CH⁵⁺ at a bond length of 0.4: a lower bound from the local energy of a Jastrow function, built term by term from a shortlist

Two electrons move around these fixed nuclei, with positions (x, y, z) in bohr:
  1: charge 6 at (0, 0, −0.002)
  2: charge 1 at (0, 0, 0.398)
E is the ground-state energy. In atomic units, without the constant repulsion between the nuclei, H = −∇²/2 + V, where ∇ acts on the coordinates of both electrons, u is the distance between them, and V is 1/u plus the sum over electrons and nuclei of −(charge)/(distance). Write Δ for ∇².
A variational calculation with many Gaussians gives −37.330, a little above E (computed). The task is to prove a lower bound without a basis set.

Terms that are alike share a coefficient, and are written as sums:
  Σ is over all the nuclei
  Σ_A is over nucleus 1
  Σ_B is over nucleus 2
  Σ_K is over the pair (1, 2), 0.40 apart
Inside a sum, a is an electron's distance from the first nucleus and b from the second. So |∇a| = 1 and Δa = 2/a, and c = ∇a·∇b is the cosine of the angle between the directions to the two nuclei. Also r² = x² + y² + z². A term for one electron stands for its sum over both.
Terms for both electrons depend on u and, inside a sum, on the electrons' distances a₁ and a₂ from the nucleus, on Hylleraas's coordinates s = a₁ + a₂ and t = a₁ − a₂, and on the scalar product h of their positions measured from it. In those terms p = a₁a₂, and c is instead h/p, the cosine of the angle between the electrons. Then
  |∇s|² = 2, |∇t|² = 2, |∇u|² = 2, |∇h|² = (s² + t²)/2, ∇s·∇t = 0, ∇s·∇u = s(1 − c)/u, ∇s·∇h = sc, ∇t·∇u = t(1 + c)/u, ∇t·∇h = −tc, ∇u·∇h = −u, Δs = 2s/p, Δt = −2t/p, Δu = 4/u, Δh = 0.
They may also use g = Σ(1/(0.03 + a²)) and w = z/(0.05 + r²), with a subscript for the electron.

The local energy of φ = exp(−S) is
  W = Hφ/φ = V + ΔS/2 − |∇S|²/2.
For any state ψ, integration by parts gives ⟨ψ|H − W|ψ⟩ = ∫|∇ψ − ψ∇φ/φ|²/2 ≥ 0, so E ≥ inf W (Barta's inequality). Here S must be finite inside the region. It may have cusps, but no kink across a surface, which would add a delta function to W. W is concave in the coefficients of S, so optimizing them is a convex problem with one constraint for each configuration, and only a few constraints are active. Adding a multiple of f to S changes W at the rate Δf/2 − ∇S·∇f. It can raise the best bound by at most its coefficient times the sum of these rates, weighted by the active constraints' Lagrange multipliers. Limits are for ε → 0⁺. Where W diverges, the constraint is that its leading coefficient is not negative, and the rates are those of that coefficient. The rates use the printed coefficients. Multipliers and optimized values are only computed. The multipliers add up to 1, apart from those where W diverges, and negligible ones are left out. “Proved” means that W ≥ the bound was verified for all configurations by interval arithmetic on boxes, with 1/r as a coordinate far away, and with each pole bounded through its coefficient. In six dimensions that is costly, so only the last S is proved. To keep it affordable, the optimization holds the coefficient of each pole at a nucleus above 0.072, and that of 1/u above 0.15. The proved bound is rounded down, and the gaps and the final percentage come from the printed energies.

Start with S = α Σ_A(a) + β Σ_B(a), a product of orbitals on all the nuclei. W's poles at the nuclei must not be negative, so α ≥ 6 and β ≥ 1. But far away all the ∇a are parallel, so |∇S|² tends to at least 98, and the best bound is only −49. S needs each cusp only near its own nucleus.

The first new term comes from a scan of logarithms and reciprocals of sums over the nuclei, with constants sized from the charges and the variational calculation. Every candidate in turn is added, with all the coefficients roughly optimized, and one is picked by how much of the gap to the computed E it closes, with a penalty for its length. The other candidates shown are sampled afterwards, favouring those that gain, but leaving out any that beat it or nearly tie.

Round 1. About 70 candidates are tried for a term γf, including these:
  f = ln(Σ(exp(−3a))), for which, with m for the sum, ∇m = Σ((−3 exp(−3a))∇a), Δm = Σ((9 − 6/a) exp(−3a)) and Δf = Δm/m − |∇m|²/m².
  f = ln(5 Σ_A(exp(−3a)) + Σ_B(exp(−3a))).
  f = ln(1.5 Σ_A(exp(−5a)) + Σ_B(exp(−5a))).
  f = ln(2 Σ_A(exp(−5a)) + Σ_B(exp(−5a))).
With all the coefficients optimized again:
  f | best γ | bound
  ln(Σ(exp(−3a))) | −0.56 | −40.6
  ln(5 Σ_A(exp(−3a)) + Σ_B(exp(−3a))) | −0.93 | −40.1
  ln(1.5 Σ_A(exp(−5a)) + Σ_B(exp(−5a))) | −0.25 | −40.4
  ln(2 Σ_A(exp(−5a)) + Σ_B(exp(−5a))) | −0.26 | −40.3
Keep ln(5 Σ_A(exp(−3a)) + Σ_B(exp(−3a))), so that S = α Σ_A(a) + β Σ_B(a) + γ ln(5 Σ_A(exp(−3a)) + Σ_B(exp(−3a))).
Refined further, the optimum has γ ≈ −0.927, β ≈ −0.0374 and α ≈ 3.45, and before rounding gives inf W ≈ −40.1 (computed), which leaves a gap of 2.8 to the computed E.
At the optimum, the active constraints are:
  (1) electron 1 at (0.08, 0.06, 0.11), 0.15 from nucleus 1; electron 2 at (0.8/ε, 0, −0.6/ε), far away: multiplier 1
  (2) electron 1 at (ε, 0, −0.002), on nucleus 1; electron 2 at (0.8/ε, 0, 0.6/ε), far away: εW → α − 2.83γ − 6 (to three digits), multiplier 5.6
  (3) electron 1 at (ε, 0, 0.398), on nucleus 2; electron 2 at (1/ε, 0, 0.3/ε), far away: εW → β − 1.2γ − 1 (to three digits), multiplier 0.44

Later terms often gain nothing until others are there, so a larger search, which is not shown, first makes a shortlist. From about 240 simple terms, sized in the same way, it adds many to S, picking each to reduce the mean square of W's shortfall below a goal near the computed E. It then drops the least useful of them until nine are left, and repeats the adding and dropping twice more.
The later rounds go back to the S of round 1, and only decide in what order to add these terms, and when to stop. Each optimizes roughly with every unused one, then fully with the three that look best, and keeps the best of those. Their pairs are tried too, and the best pair is kept instead if it does clearly better and none of the three gains much alone. Only then are the pairs shown, without near-ties. A few other terms are drawn at random for comparison. They are never kept, and are left out if they nearly tie with the best of the three, or beat it.

Round 2. The shortlist has nine candidates for a term δf, and these look best:
  f = √(0.03 + r²), Δf = 3/√(0.03 + r²) − r²/((0.03 + r²)√(0.03 + r²)).
  f = Σ_A(a²/(0.5 + a)), Δf = Σ_A(6/(0.5 + a) − 6a/(0.5 + a)² + 2a²/(0.5 + a)³).
  f = Σ_K(1/(0.01 + ab)), Δf = Σ_K(−2a/(b(0.01 + ab)²) − 2b/(a(0.01 + ab)²) − 2c/(0.01 + ab)² + 2a²/(0.01 + ab)³ + 2b²/(0.01 + ab)³ + 4abc/(0.01 + ab)³).
Others, for comparison:
  f = w₁w₂.
  f = ln(0.5 Σ_A(exp(−8a)) + Σ_B(exp(−8a))).
With all the coefficients optimized again:
  f | rates at (1), (2), (3) | weighted sum | best δ | bound
  √(0.03 + r²) | −4.3, 0, 0 | −4.3 | −0.38 | −39.42
  Σ_A(a²/(0.5 + a)) | −4.9, 0, 0 | −4.9 | −0.34 | −39.22
  Σ_K(1/(0.01 + ab)) | 200, −4000, −4000 | −24000 | −0.000019 | −39.77
  w₁w₂ | 0, 0, 0 | 0 | no gain (meaning under about 1% of what is left to gain)
  ln(0.5 Σ_A(exp(−8a)) + Σ_B(exp(−8a))) | 50, −7.4, −7.8 | 5.1 | 0.032 | −40.03
Keep Σ_A(a²/(0.5 + a)), so that S = α Σ_A(a) + β Σ_B(a) + γ ln(5 Σ_A(exp(−3a)) + Σ_B(exp(−3a))) + δ Σ_A(a²/(0.5 + a)).
Refined further, the optimum has δ ≈ −0.315, γ ≈ −0.891, β ≈ 0.00553 and α ≈ 3.55, and before rounding gives inf W ≈ −39.22 (computed), which leaves a gap of 1.9.
At the optimum, the active constraints are:
  (1) electron 1 at (0.105, 0.001, 0.008), 0.11 from nucleus 1; electron 2 at (−0.406, 0, 0.149), 0.43 from nucleus 1; u ≈ 0.53: multiplier 1
  (2) electron 1 at (ε, 0, 0.398), on nucleus 2; electron 2 at (0.07, 0, −0.03), 0.075 from nucleus 1; u ≈ 0.43: εW → β − 1.2γ − 1 (to three digits), multiplier 0.58

Round 3. The shortlist has eight candidates for a term ηf, and these look best:
  f = Σ(h/(0.2 + s)²), Δf = Σ(−4hs/(p(0.2 + s)³) − 4sc/(0.2 + s)³ + 12h/(0.2 + s)⁴).
  f = Σ(1/((0.1 + a₁²)(0.1 + a₂²))).
  f = ln(0.5 + u), Δf = 4/(u(0.5 + u)) − 2/(0.5 + u)².
Others, for comparison:
  f = Σ_B(ln(0.2 + s)), Δf = Σ_B(2s/(p(0.2 + s)) − 2/(0.2 + s)²).
  f = 1/(0.1 + r²), Δf = 8r²/(0.1 + r²)³ − 6/(0.1 + r²)².
With all the coefficients optimized again:
  f | rates at (1), (2) | weighted sum | best η | bound
  Σ(h/(0.2 + s)²) | 10, 0 | 10 | 0.042 | −38.95
  Σ(1/((0.1 + a₁²)(0.1 + a₂²))) | 270, 0 | 270 | 0.00056 | −39.08
  ln(0.5 + u) | −8.4, 0 | −8.4 | −0.087 | −38.74
  Σ_B(ln(0.2 + s)) | −1.3, 1.6 | −0.37 | no gain
  1/(0.1 + r²) | −52, 0 | −52 | −0.00052 | −39.20
Keep ln(0.5 + u), so that S = α Σ_A(a) + β Σ_B(a) + γ ln(5 Σ_A(exp(−3a)) + Σ_B(exp(−3a))) + δ Σ_A(a²/(0.5 + a)) + η ln(0.5 + u).
Refined further, the optimum has η ≈ −0.0859, δ ≈ −0.603, γ ≈ −0.866, β ≈ 0.035 and α ≈ 3.74, and before rounding gives inf W ≈ −38.74 (computed), which leaves a gap of 1.4.
At the optimum, the active constraints are:
  (1) electron 1 at (0.095, 0.003, 0.011), 0.096 from nucleus 1; electron 2 at (0.534, 0, 0.204), 0.57 from nuclei 1 and 2; u ≈ 0.48: multiplier 0.72
  (2) electron 1 at (−0.19, 0, 0.02), 0.19 from nucleus 1; electron 2 at (0.19, 0, 0.02), 0.19 from nucleus 1; u ≈ 0.38: multiplier 0.28
  (3) electron 1 at (ε, 0, 0.398), on nucleus 2; electron 2 at (0.07, 0, −0.03), 0.075 from nucleus 1; u ≈ 0.43: εW → β − 1.2γ − 1 (to three digits), multiplier 0.66

Round 4. The shortlist has seven candidates for a term ζf, and these look best:
  f = Σ_A(t²/(0.3 + u)²), Δf = Σ_A(4/(0.3 + u)² − 4t²/(p(0.3 + u)²) − 8t²(2 + c)/(u(0.3 + u)³) + 12t²/(0.3 + u)⁴).
  f = Σ(h/(0.2 + s)²).
  f = √(0.03 + r²).
Others, for comparison:
  f = ln(Σ(1/(1 + a))), for which, with m for the sum, ∇m = Σ((−1/(1 + a)²)∇a), Δm = Σ(2/(1 + a)³ − 2/(a(1 + a)²)) and Δf = Δm/m − |∇m|²/m².
  f = Σ_B(t⁴/(0.3 + s)⁴), Δf = Σ_B(24t²/(0.3 + s)⁴ − 8t⁴/(p(0.3 + s)⁴) − 8st⁴/(p(0.3 + s)⁵) + 40t⁴/(0.3 + s)⁶).
With all the coefficients optimized again:
  f | rates at (1), (2), (3) | weighted sum | best ζ | bound
  Σ_A(t²/(0.3 + u)²) | −18, 4.3, 0 | −12 | −0.052 | −38.24
  Σ(h/(0.2 + s)²) | −8.9, 9.8, 0 | −3.7 | −0.089 | −38.54
  √(0.03 + r²) | 0.34, 0.89, 0 | 0.49 | 0.77 | −38.52
  ln(Σ(1/(1 + a))) | 0.102, 1.25, −0.583 | 0.039 | no gain
  Σ_B(t⁴/(0.3 + s)⁴) | 0.11, 0, −1.8 | −1.1 | no gain
Keep Σ_A(t²/(0.3 + u)²), so that S = α Σ_A(a) + β Σ_B(a) + γ ln(5 Σ_A(exp(−3a)) + Σ_B(exp(−3a))) + δ Σ_A(a²/(0.5 + a)) + η ln(0.5 + u) + ζ Σ_A(t²/(0.3 + u)²).
Refined further, the optimum has ζ ≈ −0.0526, η ≈ −0.169, δ ≈ −0.542, γ ≈ −0.867, β ≈ 0.0335 and α ≈ 3.69, and before rounding gives inf W ≈ −38.24 (computed), which leaves a gap of 0.91.
At the optimum, the active constraints are:
  (1) electron 1 at (−0.06, 0.15, 0.04), 0.17 from nucleus 1; electron 2 at (0.16, 0, 0.05), 0.17 from nucleus 1; u ≈ 0.27: multiplier 0.34
  (2) electron 1 at (0.096, 0.053, −0.024), 0.11 from nucleus 1; electron 2 at (0.281, 0, 0.177), 0.33 from nucleus 1; u ≈ 0.28: multiplier 0.35
  (3) electron 1 at (0.09, 0.02, −0.01), 0.093 from nucleus 1; electron 2 at (0.7/ε, 0, −0.7/ε), far away: multiplier 0.31
  (4) electron 1 at (ε, 0, 0.398), on nucleus 2; electron 2 at (0.11, 0, 0.04), 0.12 from nucleus 1; u ≈ 0.37: εW → β − 1.2γ − 1 (to three digits), multiplier 0.64

Round 5. The shortlist has six candidates for a term κf, and these look best:
  f = Σ(t²/(0.3 + s)²), Δf = Σ(4/(0.3 + s)² − 4t²/(p(0.3 + s)²) − 4st²/(p(0.3 + s)³) + 12t²/(0.3 + s)⁴).
  f = √(0.03 + r²).
  f = ln(1.5 Σ_A(exp(−5a)) + Σ_B(exp(−5a))).
Others, for comparison:
  f = ln(Σ(exp(−8a))), for which, with m for the sum, ∇m = Σ((−8 exp(−8a))∇a), Δm = Σ((64 − 16/a) exp(−8a)) and Δf = Δm/m − |∇m|²/m².
  f = Σ_A(1/(0.03 + a²)), Δf = Σ_A(8a²/(0.03 + a²)³ − 6/(0.03 + a²)²).
  f = Σ_B(t²/(0.2 + s + u)²), Δf = Σ_B(4/(0.2 + s + u)² − 4t²/(p(0.2 + s + u)²) − 8t²(2 + c)/(u(0.2 + s + u)³) − 4st²/(p(0.2 + s + u)³) + 12st²(1 − c)/(u(0.2 + s + u)⁴) + 24t²/(0.2 + s + u)⁴).
With all the coefficients optimized again:
  f | rates at (1), (2), (3), (4) | weighted sum | best κ | bound
  Σ(t²/(0.3 + s)²) | 6.7, 1.9, 0, −2.6 | 1.3 | 0.039 | −38.21
  √(0.03 + r²) | 2.6, 1.3, −1.6, 0 | 0.84 | 0.24 | −38.08
  ln(1.5 Σ_A(exp(−5a)) + Σ_B(exp(−5a))) | 1.1, −0.096, 9.3, −4.2 | 0.54 | 0.057 | −38.22
  ln(Σ(exp(−8a))) | 6.1, 1.1, 13, −7.7 | 1.6 | 0.0099 | −38.23
  Σ_A(1/(0.03 + a²)) | 500, −57, −670, 0 | −58 | −0.00028 | −38.23
  Σ_B(t²/(0.2 + s + u)²) | 1.29, 1.07, 0, −1.16 | 0.071 | no gain
Keep √(0.03 + r²), so that S = α Σ_A(a) + β Σ_B(a) + γ ln(5 Σ_A(exp(−3a)) + Σ_B(exp(−3a))) + δ Σ_A(a²/(0.5 + a)) + η ln(0.5 + u) + ζ Σ_A(t²/(0.3 + u)²) + κ√(0.03 + r²).
Refined further, the optimum has κ ≈ 0.242, ζ ≈ −0.0599, η ≈ −0.17, δ ≈ −0.693, γ ≈ −0.866, β ≈ 0.0355 and α ≈ 3.62, and before rounding gives inf W ≈ −38.08 (computed), which leaves a gap of 0.75.
At the optimum, the active constraints are:
  (1) electron 1 at (0.067, 0.123, −0.011), 0.14 from nucleus 1; electron 2 at (0.29, 0, 0.16), 0.33 from nucleus 1; u ≈ 0.31: multiplier 0.94
  (2) electron 1 at (0.07, 0, −0.05), 0.085 from nucleus 1; electron 2 at (0.6/ε, 0, −0.8/ε), far away: multiplier 0.06
  (3) electron 1 at (ε, 0, −0.002), on nucleus 1; electron 2 at (0.4/ε, 0, 0.9/ε), far away: εW → α − 2.83γ − 6 (to three digits), multiplier 1.3
  (4) electron 1 at (ε, 0, 0.398), on nucleus 2; electron 2 at (0.12, 0, 0.02), 0.12 from nucleus 1; u ≈ 0.40: εW → β − 1.2γ − 1 (to three digits), multiplier 0.4

Round 6. The shortlist has five candidates for a term νf, and these look best:
  f = Σ(t²/(0.3 + s)²).
  f = Σ(h/(0.2 + s)²).
  f = Σ(1/((0.1 + a₁²)(0.1 + a₂²))).
Others, for comparison:
  f = ln(Σ(1/(0.1 + a²))), for which, with m for the sum, ∇m = Σ((−2a/(0.1 + a²)²)∇a), Δm = Σ(8a²/(0.1 + a²)³ − 6/(0.1 + a²)²) and Δf = Δm/m − |∇m|²/m².
  f = Σ_K(1/(0.03 + ab)), Δf = Σ_K(−2a/(b(0.03 + ab)²) − 2b/(a(0.03 + ab)²) − 2c/(0.03 + ab)² + 2a²/(0.03 + ab)³ + 2b²/(0.03 + ab)³ + 4abc/(0.03 + ab)³).
  f = Σ_B(ln(0.3 + s)), Δf = Σ_B(2s/(p(0.3 + s)) − 2/(0.3 + s)²).
With all the coefficients optimized again:
  f | rates at (1), (2), (3), (4) | weighted sum | best ν | bound
  Σ(t²/(0.3 + s)²) | 3.5, 0, 0, −2.6 | 2.3 | 0.041 | −38.01
  Σ(h/(0.2 + s)²) | −3.9, 0, 0, 0 | −3.7 | −0.033 | −38.03
  Σ(1/((0.1 + a₁²)(0.1 + a₂²))) | 460, 0, 0, 0 | 430 | 0.00060 | −37.92
  ln(Σ(1/(0.1 + a²))) | 1.5, −10, 0, 0 | 0.81 | no gain
  Σ_K(1/(0.03 + ab)) | 350, 170, −440, −440 | −410 | −0.00028 | −38.03
  Σ_B(ln(0.3 + s)) | −0.686, 0, 0, 1.44 | −0.069 | no gain
Keep Σ(1/((0.1 + a₁²)(0.1 + a₂²))), so that S = α Σ_A(a) + β Σ_B(a) + γ ln(5 Σ_A(exp(−3a)) + Σ_B(exp(−3a))) + δ Σ_A(a²/(0.5 + a)) + η ln(0.5 + u) + ζ Σ_A(t²/(0.3 + u)²) + κ√(0.03 + r²) + ν Σ(1/((0.1 + a₁²)(0.1 + a₂²))).
Refined further, the optimum has ν ≈ 0.000608, κ ≈ 0.596, ζ ≈ −0.0594, η ≈ −0.175, δ ≈ −1.1, γ ≈ −0.899, β ≈ 0.0535 and α ≈ 3.53, and before rounding gives inf W ≈ −37.92 (computed), which leaves a gap of 0.59.
At the optimum, the active constraints are:
  (1) electron 1 at (−0.014, 0.168, 0.037), 0.17 from nucleus 1; electron 2 at (0.168, 0, 0.038), 0.17 from nucleus 1; u ≈ 0.25: multiplier 0.5
  (2) electron 1 at (0.13, 0.06, −0.07), 0.16 from nucleus 1; electron 2 at (0.54, 0, 0.13), 0.56 from nucleus 1; u ≈ 0.46: multiplier 0.41
  (3) electron 1 at (−0.01, 0, 0.51), 0.11 from nucleus 2; electron 2 at (0.05, 0, 0.14), 0.15 from nucleus 1; u ≈ 0.37: multiplier 0.09
  (4) electron 1 at (ε, 0, −0.002), on nucleus 1; electron 2 at (0.4/ε, 0, 0.9/ε), far away: εW → α − 2.83γ − 6 (to three digits), multiplier 1.7

Round 7. The shortlist has four candidates for a term τf, and these look best:
  f = Σ(t²/(0.3 + s)²).
  f = Σ_K(1/(0.01 + ab)).
  f = Σ(h/(0.2 + s)²).
Others, for comparison:
  f = ln(Σ(exp(−8a))).
  f = ln(0.1 Σ_A(exp(−6a)) + Σ_B(exp(−6a))).
  f = ln(0.5 Σ_A(exp(−6a)) + Σ_B(exp(−6a))).
With all the coefficients optimized again:
  f | rates at (1), (2), (3), (4) | weighted sum | best τ | bound
  Σ(t²/(0.3 + s)²) | 6.5, 2.0, 7.2, 0 | 4.7 | 0.038 | −37.79
  Σ_K(1/(0.01 + ab)) | 750, 560, 690, −4000 | −6100 | −0.000037 | −37.80
  Σ(h/(0.2 + s)²) | −0.090, −5.4, 3.4, 0 | −2.0 | −0.025 | −37.88
  ln(Σ(exp(−8a))) | 8.7, 33, −24, −7.7 | 2.6 | 0.012 | −37.89
  ln(0.1 Σ_A(exp(−6a)) + Σ_B(exp(−6a))) | 1.5, 29, −55, −3.1 | 2.4 | no gain
  ln(0.5 Σ_A(exp(−6a)) + Σ_B(exp(−6a))) | 7.6, 26, −30, −5.1 | 3.1 | 0.0092 | −37.90
Keep Σ(t²/(0.3 + s)²), so that S = α Σ_A(a) + β Σ_B(a) + γ ln(5 Σ_A(exp(−3a)) + Σ_B(exp(−3a))) + δ Σ_A(a²/(0.5 + a)) + η ln(0.5 + u) + ζ Σ_A(t²/(0.3 + u)²) + κ√(0.03 + r²) + ν Σ(1/((0.1 + a₁²)(0.1 + a₂²))) + τ Σ(t²/(0.3 + s)²).
Refined further, the optimum has τ ≈ 0.0384, ν ≈ 0.000745, κ ≈ 0.724, ζ ≈ −0.0639, η ≈ −0.174, δ ≈ −1.28, γ ≈ −0.934, β ≈ 0.052 and α ≈ 3.43, and before rounding gives inf W ≈ −37.79 (computed), which leaves a gap of 0.46.
At the optimum, the active constraints are:
  (1) electron 1 at (0.09, 0.128, −0.046), 0.16 from nucleus 1; electron 2 at (0.523, 0, 0.022), 0.52 from nucleus 1; u ≈ 0.46: multiplier 0.53
  (2) electron 1 at (0.07, 0, −0.125), 0.14 from nucleus 1; electron 2 at (0.172, 0, 0.08), 0.19 from nucleus 1; u ≈ 0.23: multiplier 0.27
  (3) electron 1 at (0.11, 0, 0.13), 0.17 from nucleus 1; electron 2 at (−0.11, 0, 0.13), 0.17 from nucleus 1; u ≈ 0.22: multiplier 0.2
  (4) electron 1 at (ε, 0, −0.002), on nucleus 1; electron 2 at (1.52, 0, −0.59), 1.6 from nucleus 1; u ≈ 1.6: εW → α − 2.83γ − 0.875ζ − 1.61τ − 6 (to three digits), multiplier 1.6
  (5) electron 1 at (ε, 0, 0.398), on nucleus 2; electron 2 at (0.25, 0, 0.07), 0.26 from nucleus 1; u ≈ 0.41: εW → β − 1.2γ − 2.57τ − 1 (to three digits), multiplier 0.49

Round 8. The shortlist has three candidates for a term ξf:
  f = ln(1.5 Σ_A(exp(−5a)) + Σ_B(exp(−5a))).
  f = Σ(h/(0.2 + s)²).
  f = Σ_K(1/(0.01 + ab)).
Others, for comparison:
  f = Σ(1/((0.2 + a₁²)(0.2 + a₂²))).
  f = Σ(h²/(0.2 + s)⁴), Δf = Σ((s² + t²)/(0.2 + s)⁴ − 8h²s/(p(0.2 + s)⁵) − 16hsc/(0.2 + s)⁵ + 40h²/(0.2 + s)⁶).
With all the coefficients optimized again:
  f | rates at (1), (2), (3), (4), (5) | weighted sum | best ξ | bound
  ln(1.5 Σ_A(exp(−5a)) + Σ_B(exp(−5a))) | 21, −0.17, −4.5, −4.6, −4.2 | 0.77 | 0.060 | −37.76
  Σ(h/(0.2 + s)²) | −4.2, −2.3, −0.33, 0, 0 | −2.9 | −0.035 | −37.71
  Σ_K(1/(0.01 + ab)) | 530, 880, 250, −4000, −4000 | −7800 | −0.000020 | −37.66
  Σ(1/((0.2 + a₁²)(0.2 + a₂²))) | 140, −53, −390, 0, 0 | −18 | −0.0013 | −37.78
  Σ(h²/(0.2 + s)⁴) | −0.13, 0.34, 1.1, 0, 0 | 0.24 | 0.043 | −37.78
Keep Σ_K(1/(0.01 + ab)), so that S = α Σ_A(a) + β Σ_B(a) + γ ln(5 Σ_A(exp(−3a)) + Σ_B(exp(−3a))) + δ Σ_A(a²/(0.5 + a)) + η ln(0.5 + u) + ζ Σ_A(t²/(0.3 + u)²) + κ√(0.03 + r²) + ν Σ(1/((0.1 + a₁²)(0.1 + a₂²))) + τ Σ(t²/(0.3 + s)²) + ξ Σ_K(1/(0.01 + ab)).
Refined further, the optimum has ξ ≈ −0.00002, τ ≈ 0.0439, ν ≈ 0.000702, κ ≈ 0.789, ζ ≈ −0.0765, η ≈ −0.178, δ ≈ −1.25, γ ≈ −0.891, β ≈ 0.0557 and α ≈ 3.47, and before rounding gives inf W ≈ −37.66 (computed), which leaves a gap of 0.33.
At the optimum, the active constraints with the largest multipliers are:
  (1) electron 1 at (0.07, 0.17, 0), 0.18 from nucleus 1; electron 2 at (0.53, 0, 0.01), 0.53 from nucleus 1; u ≈ 0.49: multiplier 0.405
  (2) electron 1 at (0.105, 0, −0.107), 0.15 from nucleus 1; electron 2 at (0.177, 0, 0.116), 0.21 from nucleus 1; u ≈ 0.23: multiplier 0.33
  (3) electron 1 at (0.11, 0, 0.16), 0.20 from nucleus 1; electron 2 at (−0.11, 0, 0.16), 0.20 from nucleus 1; u ≈ 0.22: multiplier 0.13
  (4) electron 1 at (0.01, 0, −0.03), 0.030 from nucleus 1; electron 2 at (0.74, 0, 0.01), 0.74 from nucleus 1; u ≈ 0.73: multiplier 0.06

Round 9. The shortlist has two candidates for a term θf:
  f = Σ(h/(0.2 + s)²).
  f = ln(1.5 Σ_A(exp(−5a)) + Σ_B(exp(−5a))).
Others, for comparison:
  f = g₁g₂.
  f = ln(10 Σ_A(exp(−8a)) + Σ_B(exp(−8a))).
  f = Σ_A(u/(0.3 + s)²), Δf = Σ_A(4/(u(0.3 + s)²) − 4s(1 − c)/(u(0.3 + s)³) − 4su/(p(0.3 + s)³) + 12u/(0.3 + s)⁴).
  f = ln(0.5 Σ_A(exp(−5a)) + Σ_B(exp(−5a))).
With all the coefficients optimized again:
  f | best θ | bound
  Σ(h/(0.2 + s)²) | −0.033 | −37.59
  ln(1.5 Σ_A(exp(−5a)) + Σ_B(exp(−5a))) | 0.029 | −37.65
  g₁g₂ | 0.0000018 | −37.65
  ln(10 Σ_A(exp(−8a)) + Σ_B(exp(−8a))) | no gain
  Σ_A(u/(0.3 + s)²) | 0.0041 | −37.65
  ln(0.5 Σ_A(exp(−5a)) + Σ_B(exp(−5a))) | no gain
Keep Σ(h/(0.2 + s)²), so that S = α Σ_A(a) + β Σ_B(a) + γ ln(5 Σ_A(exp(−3a)) + Σ_B(exp(−3a))) + δ Σ_A(a²/(0.5 + a)) + η ln(0.5 + u) + ζ Σ_A(t²/(0.3 + u)²) + κ√(0.03 + r²) + ν Σ(1/((0.1 + a₁²)(0.1 + a₂²))) + τ Σ(t²/(0.3 + s)²) + ξ Σ_K(1/(0.01 + ab)) + θ Σ(h/(0.2 + s)²).
Refined further, the optimum has θ ≈ −0.0331, ξ ≈ −0.0000173, τ ≈ 0.0517, ν ≈ 0.000685, κ ≈ 0.751, ζ ≈ −0.0721, η ≈ −0.209, δ ≈ −1.23, γ ≈ −0.921, β ≈ 0.0533 and α ≈ 3.42, and before rounding gives inf W ≈ −37.592 (computed), which leaves a gap of 0.26.

Round 10. The shortlist has one candidate for a term ωf:
  f = ln(1.5 Σ_A(exp(−5a)) + Σ_B(exp(−5a))).
Another, for comparison:
  f = ln(Σ(1/(0.1 + a)⁴)), for which, with m for the sum, ∇m = Σ((−4/(0.1 + a)⁵)∇a), Δm = Σ(20/(0.1 + a)⁶ − 8/(a(0.1 + a)⁵)) and Δf = Δm/m − |∇m|²/m².
With all the coefficients optimized again:
  f | best ω | bound
  ln(1.5 Σ_A(exp(−5a)) + Σ_B(exp(−5a))) | 0.037 | −37.572
  ln(Σ(1/(0.1 + a)⁴)) | 0.0013 | −37.589
Keep ln(1.5 Σ_A(exp(−5a)) + Σ_B(exp(−5a))), so that S = α Σ_A(a) + β Σ_B(a) + γ ln(5 Σ_A(exp(−3a)) + Σ_B(exp(−3a))) + δ Σ_A(a²/(0.5 + a)) + η ln(0.5 + u) + ζ Σ_A(t²/(0.3 + u)²) + κ√(0.03 + r²) + ν Σ(1/((0.1 + a₁²)(0.1 + a₂²))) + τ Σ(t²/(0.3 + s)²) + ξ Σ_K(1/(0.01 + ab)) + θ Σ(h/(0.2 + s)²) + ω ln(1.5 Σ_A(exp(−5a)) + Σ_B(exp(−5a))).
Refined further, the optimum has ω ≈ 0.0382, θ ≈ −0.0333, ξ ≈ −0.0000162, τ ≈ 0.0487, ν ≈ 0.000611, κ ≈ 0.703, ζ ≈ −0.0699, η ≈ −0.21, δ ≈ −1.17, γ ≈ −1.05, β ≈ 0.0433 and α ≈ 3.22, and before rounding gives inf W ≈ −37.572 (computed), which leaves a gap of 0.24.

With the coefficients rounded one at a time, optimizing the rest again, and with room left for the interval arithmetic,
  S = 3.226 Σ_A(a) + 0.044 Σ_B(a) − 1.054 ln(5 Σ_A(exp(−3a)) + Σ_B(exp(−3a))) − 1.17 Σ_A(a²/(0.5 + a)) − 0.206 ln(0.5 + u) − 0.073 Σ_A(t²/(0.3 + u)²) + 0.7√(0.03 + r²) + 0.0006 Σ(1/((0.1 + a₁²)(0.1 + a₂²))) + 0.05 Σ(t²/(0.3 + s)²) − 0.00002 Σ_K(1/(0.01 + ab)) − 0.03 Σ(h/(0.2 + s)²) + 0.04 ln(1.5 Σ_A(exp(−5a)) + Σ_B(exp(−5a)))
is proved to give E ≥ −37.6. Without the electrons' repulsion the energy would be −40.96 (computed), so the bound recovers about 93% of what the repulsion adds.